A particle in a decomino

· · A B ·
· C D E F
G H I · ·
· J · · ·

A to J are unit squares. Bound the lowest eigenvalue λ of the continuum −∇² in the lettered region, with ψ = 0 on its walls. How much does λ rise when one square is removed?

Bounds, including those on each rise, are rounded outwards (lower ones down, upper ones up). Gaps and rises come from the printed bounds.

Enlarging the region lowers λ, so the enclosing 5×4 box gives λ ≥ π²(1/25 + 1/16) ≥ 1.011. Rounding it into a disc of the same area 10 also lowers it (Faber–Krahn), so λ ≥ 2.4048²π/10 ≥ 1.816. Along a wall-to-wall chord of length ℓ, the kinetic energy is at least π²/ℓ² per unit probability. Summed over the axis-parallel chords through a point, 1/ℓ² is 1/16 + 1/9 = 25/144 in C and D; 1/9 + 1/9 = 2/9 in H and I; 1/16 + 1/4 = 5/16 in E; 1/9 + 1/4 = 13/36 in A; 1/4 + 1/4 = 1/2 in B; 1/16 + 1 = 17/16 in F; and no less in G and J. So λ ≥ 25π²/144 ≥ 1.713.

The inscribed 2×2 rectangle ABDE gives λ ≤ π²/2 ≤ 4.935. A better trial state mixes the normalized ground states of four rectangles, each extended by zero: u₁ on ABDE (2×2, level 4.935), u₂ on CDHI (2×2, level 4.935), u₃ on CDEF (4×1, level 10.49) and u₄ on ADI (1×3, level 10.97). Where they overlap, (∫uᵢuⱼ, ∫∇uᵢ·∇uⱼ) is (0.101, −0.500) for u₁u₂; (0.509, 1.58) for u₁u₃; (0.486, 1.74) for u₁u₄ and u₂u₄; (0.360, 1.12) for u₂u₃; (0.415, 0.712) for u₃u₄. These are rounded to the safe side, and ψ = 10u₁ + 10u₂ + u₃ + u₄ has ∫ψ² ≥ 259.85 and ∫|∇ψ|² ≤ 1033.484, so λ ≤ 3.978.

Hersch's method gives each shared edge its own number p, and adds p∫ψ² over that edge to the energy on one side and −p∫ψ² on the other, which changes nothing in total. Each square then separates into intervals with these Robin coefficients at their ends (∞ at walls), and λ is at least the lowest square's level. The table gives each interval's two coefficients and its ground state, with rounded constants and coordinates measured within the square, and adds up the exact levels, each rounded down.

square | x ends: ground state | y ends: ground state | level ≥
A | (∞, 0.3): sin(1.74x) | (−1, ∞): (1−y) | 3.032
B | (−0.3, ∞): sin(1.35(1−x)) | (−0.6, ∞): sin(1.05(1−y)) | 1.829 + 1.108 = 2.937
C | (∞, −0.7): sin(0.921x) | (−0.2, ∞): sin(1.43(1−y)) | 0.847 + 2.050 = 2.897
D | (0.7, 0.9): cos(1.18x − 0.53) | (0.8, 1): cos(1.25y − 0.57) | 1.401 + 1.554 = 2.955
E | (−0.9, 2.6): sinh(0.642(1−x) + 0.25) | (∞, 0.6): sin(1.88y) | −0.413 + 3.533 = 3.120
F | (−2.6, ∞): sinh(2.57(1−x)) | (∞, ∞): sin(πy) | −6.604 + 9.869 = 3.265
G | (∞, −2.6): sinh(2.57x) | (∞, ∞): sin(πy) | −6.604 + 9.869 = 3.265
H | (2.6, 0): cos(1.15(1−x)) | (2.6, 0.2): sin(1.27y + 0.45) | 1.330 + 1.617 = 2.947
I | (0, ∞): cos(πx/2) | (∞, −0.8): sin(0.759y) | 2.467 + 0.576 = 3.043
J | (∞, ∞): sin(πx) | (∞, −2.6): sinh(2.57y) | 9.869 − 6.604 = 3.265

Hence λ ≥ 2.897, set by C. Subdividing tightens this. Each row below uses the optimal p on its grid for the lower bound, and Rayleigh–Ritz with piecewise biquadratic functions for the upper one. Graded parts grow as 1:3:5:… from both ends.

parts per side | numbers p | functions | lower | upper | gap/upper | time
1 | 11 | 23 | 2.988 | 3.573 | 16% | 6 ms
2 equal | 62 | 125 | 3.216 | 3.528 | 8.8% | 10 ms
4 equal | 284 | 569 | 3.360 | 3.505 | 4.1% | 30 ms
8 equal | 1208 | 2417 | 3.432 | 3.495 | 1.8% | 0.1 s
8 graded | 1208 | 2417 | 3.455 | 3.490 | 1.0% | 0.1 s
16 graded | 4976 | 9953 | 3.4789 | 3.4888 | 0.28% | 0.7 s

The certificate's 2.897 closes 65% of the gap between Faber–Krahn's 1.816 and the upper bound 3.4888.

Removing a square can only raise λ. The same method encloses the new level, here for six of the squares, favouring the well-occupied ones, beside the (uncertified) probability that each held before. Rises are measured from [3.4789, 3.4888].

removed | probability | lower | upper | rise
A | 8.6% | 4.160 | 4.175 | 19% to 21%
C | 12% | 4.462 | 4.472 | 27% to 29%
D, which cuts off ABEF | 36% | 6.594 | 6.635 | 89% to 91%
G | 0.4% | 3.569 | 3.584 | 2.2% to 3.1%
H, which cuts off G and J | 14% | 4.161 | 4.176 | 19% to 21%
I | 12% | 4.475 | 4.484 | 28% to 29%